A ground-state bootstrap for a spin-½ chain with XIZ, ZIX, XX and ZZ terms

Each site n ∈ ℤ has a spin ½, with Pauli matrices Xₙ, Yₙ, Zₙ, and

H = Σₙ [XₙZₙ₊₂ + ZₙXₙ₊₂ − 0.75 XₙXₙ₊₁ − 1.5 ZₙZₙ₊₁].

Without a trial state, bound ⟨ZₙZₙ₊₁⟩ and the energy per site, e, in every translation-invariant ground state.

Bounds are rounded outwards (lower ones down, upper ones up). Widths and percentages come from the printed bounds.

A ground state is stationary and no local operator A can lower its energy, so ⟨[H, A]⟩ = 0 and ⟨A†[H, A]⟩ ≥ 0. Here

[H, Xₙ] = 2i(−1.5Zₙ₋₁Yₙ − 1.5YₙZₙ₊₁ + Xₙ₋₂Yₙ + YₙXₙ₊₂),
[H, Yₙ] = 2i(−0.75Xₙ₋₁Zₙ + 1.5Zₙ₋₁Xₙ + 1.5XₙZₙ₊₁ − 0.75ZₙXₙ₊₁ − Xₙ₋₂Xₙ + Zₙ₋₂Zₙ − XₙXₙ₊₂ + ZₙZₙ₊₂),
[H, Zₙ] = 2i(0.75Xₙ₋₁Yₙ + 0.75YₙXₙ₊₁ − Zₙ₋₂Yₙ − YₙZₙ₊₂).

A semidefinite program over locally translation-invariant density matrices on four spins gives only ⟨ZₙZₙ₊₁⟩ ≥ −1. Each line adds one equation, or the real part of one inequality, rescaled and with its strings translated to the origin. It was picked for its gain and brevity, from up to 12 violated ones tried at that step. Its value at the previous optimum and the program's new bound follow.
- A = 2X₂ + iZ₁Y₂: ⟨3X₁X₂ + 8X₁Z₂ + 30Z₁Z₂ − 14X₁Z₃ − 14Z₁X₃ − 12Z₁Z₃ + 8Z₁X₄⟩ ≥ 12 (was −42.00), and now ⟨ZₙZₙ₊₁⟩ ≥ −0.426.
- A = Y₁: ⟨3X₁Z₂ + 3Z₁X₂ − 8X₁X₃ + 8Z₁Z₃⟩ = 0 (was 3.32), and now ⟨ZₙZₙ₊₁⟩ ≥ −0.401.
- A = 2X₁ − 2X₂ − iZ₁Y₂: ⟨15X₁X₂ + 8X₁Z₂ + 24Y₁Y₂ + 54Z₁Z₂ − 22X₁Z₃ − 22Z₁X₃ − 12Z₁Z₃ + 8Z₁X₄⟩ ≥ 12 (was 2.58), and now ⟨ZₙZₙ₊₁⟩ ≥ −0.373.
- A = 2X₁ − X₂ + iY₁Z₂: ⟨9X₁X₂ + 12Y₁Y₂ + 8Z₁X₂ + 36Z₁Z₂ − 16X₁Z₃ − 16Z₁X₃ − 12Z₁Z₃ + 8X₁Z₄⟩ ≥ 12 (was 11.38), and now ⟨ZₙZₙ₊₁⟩ ≥ −0.368.

Starting afresh from ⟨ZₙZₙ₊₁⟩ ≤ 1:
- A = Y₁: ⟨3X₁Z₂ + 3Z₁X₂ − 8X₁X₃ + 8Z₁Z₃⟩ = 0 (was 8.00), and now ⟨ZₙZₙ₊₁⟩ ≤ 0.734.
- A = 2Z₂ − iY₁X₂ + iZ₁Y₂: ⟨14X₁X₂ − 6Z₁Z₂ − 11X₁Z₃ − 14Z₁X₃ − 4X₁X₄ − 12Z₁Z₄⟩ ≥ 0 (was −9.62), and now ⟨ZₙZₙ₊₁⟩ ≤ 0.733.
- A = X₁Z₂ + Y₁Y₂ + Z₁X₂: ⟨5X₁X₂ − 7Z₁Z₂ + 7X₁Z₃ + 7Z₁X₃ + 8X₁X₄ + 8Z₁Z₄⟩ ≤ 0 (was 4.40), and now ⟨ZₙZₙ₊₁⟩ ≤ 0.721.
- A = 2Z₁ − iY₁X₂ + iY₁Z₂: ⟨36X₁X₂ + 19X₁Z₂ − 3Z₁X₂ + 8Z₁Z₂ − 20X₁X₃ − 28X₁Z₃ − 40Z₁X₃ − 8Z₁Z₃ + 16Z₁X₄ − 16Z₁Z₄⟩ ≥ 12 (was 7.39), and now ⟨ZₙZₙ₊₁⟩ ≤ 0.717.

Starting afresh from e ≤ 2.578:
- A = X₁Z₂ − Y₁Y₂ + Z₁X₂: ⟨11X₁X₂ + 23Z₁Z₂ − 25X₁Z₃ − 25Z₁X₃ + 8X₁X₄ + 8Z₁Z₄⟩ ≥ 0 (was −61.24), and now e ≤ 0.810.
- A = Y₁ − 2Y₂ + 2iZ₁X₂: ⟨13X₁X₂ + 8X₁Z₂ + 8Y₁Y₂ + 20Z₁Z₂ − 2X₁X₃ − 12X₁Z₃ − 12Z₁X₃ − 8Z₁Z₃ + 8Z₁X₄⟩ ≥ 10 (was −12.57), and now e ≤ 0.315.
- A = 2X₁ + Z₁ + 2iY₁Z₂: ⟨15X₁X₂ − 9X₁Z₂ + 7Z₁X₂ + 40Z₁Z₂ + 8X₁X₃ − 28X₁Z₃ − 34Z₁X₃ − 16Z₁Z₃ + 16X₁Z₄ − 8Z₁Z₄⟩ ≥ 24 (was −24.12), and now e ≤ −0.084.

The state may be averaged over complex conjugation and over the Pauli strings that commute with H, which settles many equations. With the remaining ones that fit the window (for single strings A within it), and the inequalities of all A on k adjacent spins, the bounds are as follows. Widths are those of e, relative to the estimate |e| ≈ 2.31645 from the trial state below.

spins | k | equations | ⟨ZₙZₙ₊₁⟩ | e | width / |e| | time
3 | 1 | 1 | −0.442 to 0.734 | −2.578 to 0.001 | 111% | 0.08 s
4 | 2 | 1 | −0.294 to 0.701 | −2.578 to −0.558 | 87% | 0.1 s
5 | 3 | 14 | 0.212 to 0.664 | −2.337 to −1.041 | 56% | 0.5 s
6 | 3 | 42 | 0.294 to 0.660 | −2.333 to −1.067 | 55% | 8 s

A matrix-product state of bond dimension 32 has ⟨ZₙZₙ₊₁⟩ = 0.6510 and proves e ≤ −2.31645. On six spins:

conditions | ⟨ZₙZₙ₊₁⟩
equations only | −0.666 to 0.666
equations, k = 1 | −0.265 to 0.666
equations, k = 2 | 0.071 to 0.666
equations, k = 3 | 0.294 to 0.660
e ≤ −2.31645 only | 0.575 to 0.725
equations, k = 3, e ≤ −2.31645 | 0.629 to 0.658

The interval from commutators, of width 0.366, is 2.4 times wider than the one from the trial energy, of width 0.150. On six spins positivity alone gives e ≥ −2.333, and commutators add nothing to these digits. Without a trial state, the best bounds are 0.294 ≤ ⟨ZₙZₙ₊₁⟩ ≤ 0.660 and −2.333 ≤ e ≤ −1.067. They come from the first table's row for six spins. The programs' certificates are not printed.